Three polarized electrons on a sphere around a monopole

Three polarized electrons move on a continuous sphere of radius R = 3 bohr, pierced evenly by nine flux quanta (all Landau levels, no Zeeman term). In units of R and ħ²/mR², and with kinetic momenta π, H = Σ½πᵢ² + ΣV over three pairs, with V = 3/r along the chord r. E is the lowest level with L = 5/2.

Bounds are rounded outwards (lower ones down, upper ones up). Gaps come from the printed numbers.

Shells l = 9/2, 11/2, 13/2, 15/2, … have energies 2.25, 7.75, 14.25, 21.75, … This symmetry first occurs in the configuration (9/2)³, and has 1, 3, 3, 3, 1, 6, 2, … multiplets at kinetic energies 6.75, 12.25, 17.75, 18.75, 23.25, 24.25, 26.25, … So r ≤ 2 gives E ≥ 6.75 + 3 × 1.5 = 11.25.

In Legendre polynomials 1/r = ΣPₖ and r = 4/3 − (4/5)P₁ − (4/21)P₂ − (4/45)P₃ − (4/77)P₄ − … By exchange symmetry and angular momentum J, that state and the first of some other symmetries have these numbers of pairs.
pair | J | ⟨1/r⟩ = ⟨P₀⟩ + ⟨P₁⟩ + … | ⟨r⟩ | L = 5/2 | L = 3/2 | L = 7/2 | L = 11/2
(9/2)², antisymmetric | 2 | 1 − 87/121 + 43/121 − 161/1573 + 3/1573 + … = 1932/3553 | 1.84954 | 5/6 | 0 | 52/33 | 17/33
(9/2)², antisymmetric | 4 | 1 − 59/121 + 1/121 + 2429/20449 − 1051/20449 + … ≈ 0.592322 | 1.71384 | 13/22 | 24/11 | 60/143 | 170/143
(9/2)², antisymmetric | 6 | 1 − 15/121 − 32/121 + 1120/20449 + 984/20449 + … ≈ 0.704361 | 1.47580 | 52/33 | 9/11 | 1/165 | 56/165
(9/2)², antisymmetric | 8 | 1 + 45/121 − 12/121 − 2940/20449 − 1116/20449 + … ≈ 1.06345 | 1.07068 | 0 | 0 | 714/715 | 684/715
For L = 5/2, first order is 6.75 + 3 × (0.45314 + 0.35001 + 1.10990), so E ≤ 12.490. Bazley's V ≥ Π(ΠV⁻¹Π)⁻¹Π, with Π projecting on this configuration, puts 1/⟨r⟩ for ⟨1/r⟩, giving 6.75 + 3 × (0.45056 + 0.34479 + 1.06773) ≈ 12.339, but the untouched levels start at 12.25, so only that much is proved.

Projecting V + c on all products under a kinetic cut leaves the others above cut − 3c. For example 1/(V + 13.2) ≈ 0.0630 − 0.00870P₁ − 0.00653P₂ − 0.00514P₃ − … Against Rayleigh–Ritz there, relative to the Coulomb shift 5.72:
cut | multiplets | c | lower | upper | gap | time
18.75 | 7 | 2 | 12.4604 | 12.4680 | 0.13% | 30 ms
29.75 | 19 | 5.7 | 12.4643 | 12.4657 | 0.024% | 0.13 s
38.25 | 39 | 8.5 | 12.46494 | 12.46539 | 0.0079% | 0.23 s
52.25 | 80 | 13.2 | 12.465174 | 12.465268 | 0.0016% | 1.4 s
At the last cut c = 0 would give 12.464890. Altogether 12.465174 ≤ E ≤ 12.465268. In the trial state's main configurations, the projected (and trial) state has weight 0.997 (0.997) in (9/2)³ and 0.002 (0.002) in (9/2)²(11/2), and its pairs average P₁ ≈ −0.371 (−0.371), P₂ ≈ −0.044 (−0.044) and P₃ ≈ 0.039 (0.039).

The same method encloses those other symmetries' lowest levels.
symmetry | first in | first order | lowest level | against E
L = 3/2 | (9/2)³ | 6.75 + 3 × (1.29234 + 0.57630) ≈ 12.356 | [12.34092, 12.34106] | 0.124114 to 0.124348 below
L = 7/2 | (9/2)³ | 6.75 + 3 × (0.85684 + 0.24853 + 0.00427 + 1.06196) ≈ 13.265 | [13.0790, 13.0840] | 0.613732 to 0.618826 above
L = 11/2 | (9/2)³ | 6.75 + 3 × (0.28012 + 0.70416 + 0.23906 + 1.01734) ≈ 13.472 | [13.2779, 13.2825] | 0.812632 to 0.817326 above